Entropy of a five-state model with exclusions on the square lattice

Each site of the infinite square lattice is in one of the states a, b, c, d, e. Nearest neighbours must form one of the pairs ab, ac, ad, ae, bc, de, in either order. All allowed configurations have weight 1. Bound κ = lim Z^(1/N), where Z sums these weights on a rectangle of N sites with free boundaries. The entropy per site is ln κ.

Bounds are rounded outwards (lower ones down, upper ones up), and the gaps between them come from the printed numbers.

Let λₙ and μₙ be the growth factors of Z per row on an open strip and on a cylinder, with rows of n sites. Building Z column by column instead uses a matrix S that is symmetric, because the weights are mirror symmetric. Rayleigh's principle for S, with half of a strip as trial vector, gives κ^(n−m) ≥ λₙ/λₘ for odd m < n, and tr Sⁿ gives κⁿ ≤ μₙ for even n (Calkin–Wilf).

Each growth factor is the top eigenvalue of a transfer matrix T. Rows equivalent under spatial symmetry, exchanging d with e, exchanging b with c or exchanging b with d and c with e form one class, as do those joined by a slash, which continue alike. Entry (i, j) sums the weights of all rows of class j that can follow one of class i. Rows that are forbidden, or that nothing can follow, are left out.

Strip of 1, on a, b: T = [0 4; 1 1], so λ₁ = (1 + √17)/2 ≈ 2.5616.
Strip of 2, on ab, bc: T = [4 1; 2 1], so λ₂ = (5 + √17)/2 ≈ 4.5616. Closing it changes nothing, so μ₂ = λ₂.
Strip of 3, on aba, abc, bab, bac/bad, bcb: T = [0 0 4 12 1; 0 1 1 3 1; 4 2 0 0 1; 4 2 0 0 0; 1 2 1 0 1] maps (36, 11, 20, 19, 10) to (318, 98, 176, 166, 88), so 166/19 ≤ λ₃ ≤ 98/11. Numerically, λ₃ ≈ 8.8006.
Cylinder of 3, on abc alone: μ₃ = 2.
Strip of 4, on abab, abac/abad, abca, abcb, babc, bacb, bade, bcbc: T = [4 12 0 1 1 1 2 1; 4 12 0 1 1 1 2 0; 0 0 0 0 2 2 4 1; 1 3 0 1 2 1 2 1; 1 3 1 2 1 0 0 1; 1 3 1 1 0 1 0 0; 1 3 1 1 0 0 1 0; 2 0 1 2 2 0 0 1] maps (30, 30, 4, 10, 9, 8, 8, 6) to (529, 523, 72, 178, 159, 142, 142, 108), so 523/30 ≤ λ₄ ≤ 108/6. Numerically, λ₄ ≈ 17.512.
Cylinder of 4, on abab, abac/abad, abcb, bcbc: T = [4 12 2 1; 4 12 2 0; 1 3 3 1; 2 0 4 1] maps (10, 10, 3, 2) to (168, 166, 51, 34), so 166/10 ≤ μ₄ ≤ 34/2. Numerically, μ₄ ≈ 16.668.

Each eigenvalue lies between a Rayleigh quotient and the largest ratio (Tv)ᵢ/vᵢ of a positive vector (Collatz–Wielandt), and what follows uses those enclosures unrounded, or the exact values. The table takes the best m, and gives the least gap so far in ln κ over the entropy, Δ ≈ 0.702 per site. The time at n = 5 includes finding μ₅.
n | m | κ ≥ | κ ≤ | gap/Δ | time
2 | 1 | 1.7807 | 2.1358 | 26% | <0.01 s
3 | 1 | 1.8535 | – | 20% | <0.01 s
4 | 3 | 1.9898 | 2.0206 | 2.2% | 0.02 s
5 | 3 | 1.9996 | – | 1.5% | 0.09 s
6 | 5 | 2.0150 | 2.0174 | 0.17% | 0.5 s
7 | 5 | 2.0158 | – | 0.11% | 0.6 s
8 | 7 | 2.01708 | 2.01727 | 0.013% | 18 s

Parity matters here: μ₃^(1/3) = 1.260 is below κ.

Altogether 0.701650 ≤ ln κ ≤ 0.701746. With activities exp(∓0.02) for state a, μ₈ gives κ ≤ 1.99759 and κ ≤ 2.03716. By convexity, with κ ≥ 2.01708, its share ρ of the sites obeys 0.4854 ≤ ρ ≤ 0.4953.